One electron on the bare nuclei of H₃ClSSi (SMILES S[SiH2]Cl)

The 6 nuclei of H₃ClSSi are fixed by this idealized Z-matrix, in bohr and degrees:
S1
Si2 S1 4.05
Cl3 Si2 3.85 S1 109
H4 S1 2.55 Si2 96 Cl3 50
H5 Si2 2.8 S1 109 H4 −65
H6 Si2 2.8 S1 110 H4 170
One nonrelativistic electron in ℝ³ has H = −½Δ − Σ Zᵢ/rᵢ in atomic units. We enclose the deepest levels of this ion, H₃ClSSi⁴⁹⁺.

Bounds are rounded outwards (lower ones down, upper ones up). Percentages come from the printed numbers.

Near a nucleus Z, the other 5 attract by Φ + U₁ + U₂ + …, where the multipole Uₗ has the angular mean square (Mₗrˡ)²/(2l+1), so M₁ is the field. Its 1s level should be near e = −Z²/2 − Φ. Distances are shown rounded, but all sums use them unrounded.
S1: Φ = 14/4.05 + 17/6.43 + 1/2.55 + 1/5.62 + 1/5.66 ≈ 6.846, so e ≈ −134.846. The fields, 0.85 from Si2, 0.41 from Cl3, 0.15 from H4, 0.032 from H5 and 1 more, combine to M₁ = 1.28; M₂ = 0.232 and M₃ = 0.062.
Si2: Φ = 16/4.05 + 17/3.85 + 1/5.01 + 2×1/2.8 ≈ 9.280, so e ≈ −107.280. The fields, 1.1 from Cl3, 0.98 from S1, 0.13 from H5, 0.13 from H6 and 1 more, combine to M₁ = 1.13; M₂ = 0.258 and M₃ = 0.132.
Cl3: Φ = 16/6.43 + 14/3.85 + 1/6.23 + 1/5.34 + 1/5.46 ≈ 6.654, so e ≈ −151.154. The fields, 0.94 from Si2, 0.39 from S1, 0.035 from H5, 0.034 from H6 and 1 more, combine to M₁ = 1.35; M₂ = 0.286 and M₃ = 0.066.

Cutting space into disjoint balls and their exterior, with Neumann conditions, lowers every level. For a nucleus alone in a ball of radius d, the slopes of hydrogen's regular s and p solutions at Zd give floors, in units of Z²: Cl (d = 0.9) has its first two levels above −0.501×289 and −0.126×289; S (d = 1) has its first two levels above −0.501×256 and −0.126×256; Si (d = 0.9) has its first two levels above −0.501×196 and −0.129×196; H (d = 0.6) has no level under −2.557. In Cl3's ball the others attract by at most Σ Z/(distance − 0.9) ≈ 16/5.53 + 14/2.95 + 1/5.33 + 1/4.44 + 1/4.56, which rounds up to 8.3. The exterior's potential is harmonic, so it is lowest on some ball's surface. For each ball, here are that attraction, the floors under its first two levels, and the floor under the potential on its surface.
ball | others | first | second | surface
S1 | 8.8 | −137.1 | −41.1 | −24.8
Si2 | 12.2 | −110.4 | −37.5 | −27.8
Cl3 | 8.3 | −153.1 | −44.8 | −27.2
H4 (the worst H) | 14.8 | −17.4 | – | −16.5
So at most 3 levels lie under ρ = −44.8, set by Cl3's second level, and the ground energy is at least −153.1, against −1250 for the united atom.

With that count, Temple's lower bound lies about σ²/(−44.8 − e) under the energy of a trial function with variance σ². A plain 1s has σ² ≈ M₁²/Z² + 9M₂²/2Z⁴ + 45M₃²/Z⁶. The factor 1 + Σ Uₗ(1/(lZ²) + r/((l+1)Z)), over l ≤ L, cancels those multipoles and gains about 9M₁²/4Z⁴ + 15M₂²/2Z⁶ + 525M₃²/8Z⁸.
S1: σ² ≈ 1.28²/256 + 0.232²/14564 + 0.062²/372827 ≈ 0.0064, and with every remainder bounded it is at most 0.0064, costing 0.0064/90.0 = 7.1×10⁻⁵. Polarizing gains 5.6×10⁻⁵ + 2.4×10⁻⁸ + 5.9×10⁻¹¹, and leaves σ² ≤ 4.1×10⁻⁶, 3.4×10⁻⁸, 2.3×10⁻⁸ for L = 1, 2, 3.
Si2: σ² ≈ 1.13²/196 + 0.258²/8537 + 0.132²/167323 ≈ 0.0065, and with every remainder bounded it is at most 0.0066, costing 0.0066/62.5 = 0.00011. Polarizing gains 7.5×10⁻⁵ + 6.6×10⁻⁸ + 7.7×10⁻¹⁰, and leaves σ² ≤ 8.0×10⁻⁶, 1.6×10⁻⁷, 4.1×10⁻⁸ for L = 1, 2, 3.
Cl3: σ² ≈ 1.35²/289 + 0.286²/18560 + 0.066²/536390 ≈ 0.0063, and with every remainder bounded it is at most 0.0064, costing 0.0064/106 = 6.0×10⁻⁵. Polarizing gains 4.9×10⁻⁵ + 2.5×10⁻⁸ + 4.1×10⁻¹¹, and leaves σ² ≤ 4.9×10⁻⁶, 2.7×10⁻⁸, 1.8×10⁻⁸ for L = 1, 2, 3.

Lehmann's method treats the 3 functions together: if (H−λ)(H−ρ) is negative on the span of m of them, m levels lie between λ and ρ. Terms between sites are bounded by Cauchy–Schwarz. This and Ritz's upper bounds take 0.5 s of interval arithmetic. The table has each level's enclosure without polarization, its widths before rounding as L grows, and the best enclosure.
level | near | L=0 | widths at L=1, 2, 3 | best | width/Φ
1 | Cl3 | [−151.154533, −151.154472] | 5×10⁻⁸, 2×10⁻¹⁰, 2×10⁻¹⁰ | [−151.154521724, −151.154521722] | 3×10⁻⁸%
2 | S1 | [−134.846418, −134.846347] | 5×10⁻⁸, 4×10⁻¹⁰, 2×10⁻¹⁰ | [−134.846403122, −134.846403121] | 1×10⁻⁸%
3 | Si2 | [−107.28034, −107.28023] | 1×10⁻⁷, 2×10⁻⁹, 6×10⁻¹⁰ | [−107.280306660, −107.280306658] | 2×10⁻⁸%

To more digits Si2's e is in [−107.2802318, −107.2802317], so level 3 lies between 7.48×10⁻⁵ and 7.50×10⁻⁵ below it. The balls' −153.1 was 1.3% too low.